Moment hierarchy for the transverse-field Ising ferromagnet on a 1/7-depleted honeycomb lattice, J = (−0.6, −1, −0.2), h = 0.8

Spins 1/2 with Pauli matrices X, Y, Z sit on an infinite honeycomb lattice with 1/7 of its sites removed. Its 2D cell has twelve sites (A1 to A6, B1 to B6), and B6(−1,0) is B6 shifted by (−1,0) cells. Each cell's 15 bonds form three symmetry classes:
class 1, J₁ = −0.6: A1–B1, A2–B2, A3–B3, A4–B4, A5–B6(−1,0), A6–B5 (making dimers)
class 2, J₂ = −1: A1–A2, A1–A6, A2–A3, A3–A4, A4–A5, A5–A6 (making hexagons)
class 3, J₃ = −0.2: B1–B4(1,−1), B2–B6, B3–B5(0,1) (making dimers)
H = Σ J ZᵢZⱼ − h Σ Xᵢ counts each bond once, with h = 0.8. Bound the ground-state energy per site, e.

Bounds and proved ranges are rounded outwards (lower ends down, upper ends up). Gaps and percentages come from the printed numbers.

Let z₁, z₂, z₃ be the means of ⟨ZZ⟩ over each class and x(A), x(B) those of ⟨X⟩ over each letter's sites. Then e = −0.3 z₁ − 0.5 z₂ − 0.05 z₃ − 0.4 x(A) − 0.4 x(B). Squares give a first bound. Products are symmetrized, so that anticommuting strings cancel, and a string outside H is bounded by ±1.
Call A1 site 0 and B1, A2, A6 sites 1 to 3, with T₁ = Z₀Z₁, T₂ = Z₀Z₂+Z₀Z₃ and T₃ = X₀. For V = −1.6 + 0.62 T₂ + T₃,
  0 ≤ V² = 2.56 − 1.984 T₂ − 3.2 T₃ + 0.3844 T₂² + 1.24 T₂T₃ + T₃².
On average T₂ = 2z₂, T₃ = x(A), T₂² ≤ 4, T₂T₃ = 0 and T₃² = 1, so −3.968 z₂ − 3.2 x(A) ≥ −5.0976.
Call B1 site 0 and A1, B4(1,−1) sites 1 to 2, with T₁ = Z₀Z₁, T₂ = Z₀Z₂ and T₃ = X₀. For V = −1.33 + 0.76 T₁ + 0.12 T₂ + T₃,
  0 ≤ V² = 1.7689 − 2.0216 T₁ − 0.3192 T₂ − 2.66 T₃ + 0.5776 T₁² + 0.1824 T₁T₂ + 1.52 T₁T₃ + 0.0144 T₂² + 0.24 T₂T₃ + T₃².
On average T₁ = z₁, T₂ = z₃, T₃ = x(B), T₁² = 1, T₁T₂ ≤ 1, T₁T₃ = 0, T₂² = 1, T₂T₃ = 0 and T₃² = 1, so −2.0216 z₁ − 0.3192 z₃ − 2.66 x(B) ≥ −3.5433.
Multiplying by 0.125 and 0.1484 and adding gives e ≥ −1.16303 + R, with the remainder R = 0.000006 z₁ − 0.004 z₂ − 0.00264 z₃ − 0.00526 x(B) (rounded away from zero). Since z₁ ≥ −1, z₂ ≤ 1, z₃ ≤ 1 and x(B) ≤ 1, R ≥ −0.01191. So e ≥ −1.1750.

Any state bounds e from above. These repeat a unit along the given cell vectors, perhaps with commuting or disjoint gates on top, so that interval arithmetic can evaluate them on the infinite lattice.
optimized unit | repeated by | e ≤
twelve unentangled spins | (1,0) (0,1) | −1.0867
twelve spins with 15 commuting gates exp(−iθSᶻSᶻ), one a bond, in local axes | (1,0) (0,1) | −1.0909
two 12-site clusters | (1,0) (1,−2) | −1.0904
two 12-site clusters joined by six 4-site gates | (1,0) (1,−2) | −1.0913

The matrix ⟨P†Q⟩ over any list of operators is positive semidefinite in every state. A ground state averaged over symmetries keeps its energy, so entries can be equated under translations and 6 point operations, and many vanish or coincide by spin symmetries and time reversal. Optimizing over the remaining entries, or moments, is a semidefinite program, whose dual certificate is verified in interval arithmetic. Lists are centred on A1 and B1, with 1 included, and reach is the sum of an operator's sites' distances from the centre, in bonds. For example, with A1, B1, A2, A6 as sites 0 to 3, the matrix's real part includes
P \ Q | Z₀ | Z₁ | Z₂ | Z₃ | iY₀
Z₀ | 1 | z₁ | z₂ | z₂ | x(A)
Z₁ | z₁ | 1 | ⟨Z₁Z₂⟩ | ⟨Z₁Z₃⟩ | 0
Z₂ | z₂ | ⟨Z₁Z₂⟩ | 1 | ⟨Z₂Z₃⟩ | 0
Z₃ | z₂ | ⟨Z₁Z₃⟩ | ⟨Z₂Z₃⟩ | 1 | 0
iY₀ | x(A) | 0 | 0 | 0 | 1

rung | operators added (how many at each centre) | moments | e ≥ | relative gap to −1.0913 | uncertified z₁, z₂, z₃, x(A), x(B) | seconds
1 | X, Y, Z to reach 1 (12+9); H's own bond strings to reach 1 (3+2) | 31 | −1.1278 | 3.3% | 0.63, 0.83, 0.48, 0.49, 0.77 | <0.1
2 | X, Y, Z to reach 2 (27+18); H's own bond strings to reach 5 (15+11) | 174 | −1.1137 | 2.1% | 0.62, 0.85, 0.45, 0.43, 0.77 | <0.1
3 | other Pauli strings on bonds to reach 1 (24+16) | 336 | −1.0991 | 0.71% | 0.61, 0.84, 0.45, 0.41, 0.77 | 0.1
4 | products of spins two steps apart to reach 2 (72+36) | 848 | −1.0957 | 0.40% | 0.61, 0.85, 0.44, 0.39, 0.77 | 0.5
5 | three-spin products to reach 2 (81+27) | 1062 | −1.0950 | 0.34% | 0.61, 0.85, 0.44, 0.39, 0.77 | 1
6 | X, Y, Z to reach 3 (45+36); H's own bond strings to reach 7 (22+21); other Pauli strings on bonds to reach 3 (64+40); three-spin products to reach 3 (216+108) | 4325 | −1.0929 | 0.15% | 0.61, 0.86, 0.44, 0.38, 0.77 | 26
Three-spin products live on connected triples.

Starting from rung 5's −1.0950, each group of operators is either dropped or extended by one shell, and the extensions' gains were used to choose rung 6:
operators | e ≥ if dropped | next reach (how many) | moments | e ≥ if extended
X, Y, Z | −1.0953 | 3 (45+36) | 1918 | −1.0939
H's own bond strings | −1.0959 | 7 (22+21) | 1529 | −1.0950
other Pauli strings on bonds | −1.0952 | 3 (64+40) | 2066 | −1.0942
products of spins two steps apart | −1.0959 | not run | – | –
three-spin products | −1.0957 | 3 (216+108) | 2675 | −1.0936
Of the extensions that were run, that of three-spin products gains most, 0.0014 or 38% of that rung's gap. Adding other Pauli strings on bonds gained 0.0146 at first, but only 0.0002 of that is lost by dropping them now.

Rung 6 raises the −1.1750 worked out above to −1.0929, with a separate certificate that isn't printed. So −1.0929 ≤ e ≤ −1.0913. Quantum Monte Carlo on 768 sites at temperature 1/10 gives an uncertified −1.0916 ± 0.0002. Minimizing and maximizing a mean under rung 5 and e ≤ −1.0913 bounds it too.
symmetry-averaged mean | rung 6, uncertified | best trial state | proved range
z₁ | 0.608 | 0.613 | 0.510 to 0.696
z₂ | 0.861 | 0.871 | 0.780 to 0.913
z₃ | 0.442 | 0.444 | not run
x(A) | 0.376 | 0.360 | not run
x(B) | 0.769 | 0.765 | 0.686 to 0.845
ZZ on A1–A3 (2 steps) | 0.850 | not run | 0.755 to 0.910
ZZ on A1–B2 (2 steps) | 0.585 | not run | 0.473 to 0.678
ZZ on A1–A4 (3 steps) | 0.848 | not run | 0.752 to 0.913
ZZ on A1–B3(0,−1) (3 steps) | 0.583 | not run | not run
ZZ on A1–B4 (4 steps) | 0.582 | not run | not run

At other values of h, rung 5 and a state with commuting gates, its repeating unit and angles chosen afresh for each row, give these bounds, beside some of the rung's uncertified means:
h | e ≥ | e ≤ | relative gap | x(A) | x(B) | ZZ on A1–A3
0.2 | −0.8663 | −0.8662 | 0.012% | 0.08 | 0.25 | 0.99
0.4 | −0.9142 | −0.9139 | 0.033% | 0.16 | 0.47 | 0.97
0.6 | −0.9914 | −0.9901 | 0.13% | 0.27 | 0.64 | 0.93
1 | −1.2227 | −1.2128 | 0.82% | 0.53 | 0.86 | 0.71
1.2 | −1.3722 | −1.3541 | 1.3% | 0.67 | 0.92 | 0.53
1.6 | −1.7172 | −1.6982 | 1.1% | 0.85 | 0.97 | 0.25